15 + 5 unequal charges on the sphere S² with the logarithmic repulsion −ln r

20 classical particles lie on the unit sphere in ℝ³: 15 of kind A with charge q = 1 and 5 of kind B with charge q = 3. A pair at chord distance r has the energy qq′ times −ln r. Enclose the lowest total energy E₀.

Bounds are rounded outwards (lower ones down, upper ones up). Unless stated otherwise, gaps come from the printed bounds.

With t = x·y = 1 − r²/2, two unit charges have f(t) = −½ ln(2 − 2t). The zonal polynomials of S² are P₁ = t, P₂ = (3t² − 1)/2, P₃ = (5t³ − 3t)/2, P₄ = (35t⁴ − 30t² + 3)/8, … By the addition theorem, Σ_ij z_i z_j P_k(t_ij) ≥ 0 for any weights z.

First take z = q. Then any h = Σ c_k P_k ≤ f with c₁, c₂, … ≥ 0 gives E₀ ≥ [900c₀ − 60h(1)]/2, as Σq = 30 and Σq² = 60. That is the Delsarte–Yudin problem for M = 15 equal particles. If their low multipoles vanished, a particle's partners would have Σ t^j = M⟨t^j⟩ − 1, with the uniform average ⟨t^j⟩, that is −1, 4, −1, 2, −1, 1.1429, … The best h of degree m touches f at the nodes t of their Gauss or Radau rule, with weights w, and proves 30 Σ w f. The table uses the unrounded t and w.
m | t (w) | f(t) | lower bound
1 | −1/14 (14) | −0.3811 | −160.1
2 | −1 (3.44), 3/13 (10.56) | −0.6931, −0.2154 | −139.8
3 | −0.621 (6.74), 0.439 (7.26) | −0.5881, −0.05740 | −131.46
4 | −1 (1.43), −0.385 (6.74), 0.519 (5.83) | −0.6931, −0.5096, 0.01919 | −129.37
5 | −0.836 (3.1), −0.217 (5.76), 0.552 (5.14) | −0.6502, −0.4447, 0.05517 | −128.82

A single h touches f at the same t for all pairs, whatever their charges. Instead give pairs of the kinds a and b their own h_ab = c_ab + Σ G_k[a, b] P_k ≤ f. If the matrices G_k are positive semidefinite, each multipole term T_k = ½ Σ_ij q_i q_j G_k[a_i, a_j] P_k(t_ij) is nonnegative, and E is a constant plus Σ_pairs qq′(f − h_ab) + Σ T_k. A certificate of degree 4, checked in interval arithmetic, is
h_AA = −0.23012 + 0.6652 P₁ + 0.2876 P₂ + 0.1385 P₃ + 0.053 P₄
h_AB = −0.23686 + 0.6324 P₁ + 0.2455 P₂ + 0.0946 P₃ + 0.0252 P₄
h_BB = −0.24795 + 0.6013 P₁ + 0.2096 P₂ + 0.0655 P₃ + 0.012 P₄
The G_k pass an exact positivity test, with determinants 5.5×10⁻⁵, 1.1×10⁻⁵, 0.00012, 9.6×10⁻⁷. The constant is qq′c_ab for each pair, less ½q² Σ_k G_k[a, a] for each particle:
E₀ ≥ 105 × (−0.23012) + 225 × (−0.23686) + 90 × (−0.24795) − 7.5 × 1.1443 − 22.5 × 0.8884 = −128.34285.

Semidefinite programs give the best certificates. The middle columns are the dual optimum's nearest shell with at least 0.05 partners, as t (partners), and are uncertified.
degree | A around A | A around B | B around B | lower bound | seconds
1 | 0.001 (14) | −0.073 (15) | −0.152 (4) | −159.8 | 0.07
2 | 0.332 (11.24) | 0.226 (10.54) | 0.107 (3.37) | −139.3 | 0.1
4 | 0.669 (6.07) | 0.491 (5.74) | 0.301 (2.42) | −128.33 | 0.2
5 | 0.736 (4.59) | 0.515 (5.56) | 0.293 (2.33) | −127.379 | 0.2
7 | 0.764 (3.47) | 0.56 (5.36) | 0.308 (1.77) | −126.904 | 0.3
12 | 0.768 (3.31) | 0.571 (5.1) | 0.332 (1.58) | −126.8226 | 0.6
20 | 0.768 (3.26) | 0.57 (5.2) | 0.331 (1.52) | −126.8224 | 1.1

The best of 800 numerical descents (point group Cs) has its nearest pairs in these ranges (up to four in a row).
pairs | t (partners) | energy of all such pairs
A around A | 0.8 to 0.75 (2.8), 0.69 (0.27), 0.45 to 0.39 (0.4), 0.32 to 0.22 (2.8) | −26.0024
A around B | 0.62 to 0.52 (5.4), 0.06 to −0.07 (3.6), −0.5 to −0.68 (5.4), −0.91 to −0.93 (0.6) | −64.8822
B around B | 0.29 to 0.26 (1.6), −0.25 to −0.3 (1.6), −1 (0.8) | −35.8908
So −126.8224 ≤ E₀ ≤ −126.7754. Relative to the correlation energy (the 45.65 saved over random positions), the gap is 4.5% with a single h of degree 5, and with matrices 72% at degree 1, 27% at 2, 3.4% at 4, 1.3% at 5, 0.28% at 7, 0.10% at 12 and 0.10% at 20.

From unrounded values, the last gap comes from f − h on AB pairs (16%), f − h on AA pairs (15%), T₆ (14%), T₅ (11%) and other terms, each no larger (44% in all). In the degree-20 certificate, the top eigenvectors of G₁, G₂, …, times the charges, weight a B 2.79, 2.4, 1.83, 1.14, 0.36, −0.45, −1.25 times as much as an A, against the charge ratio 3.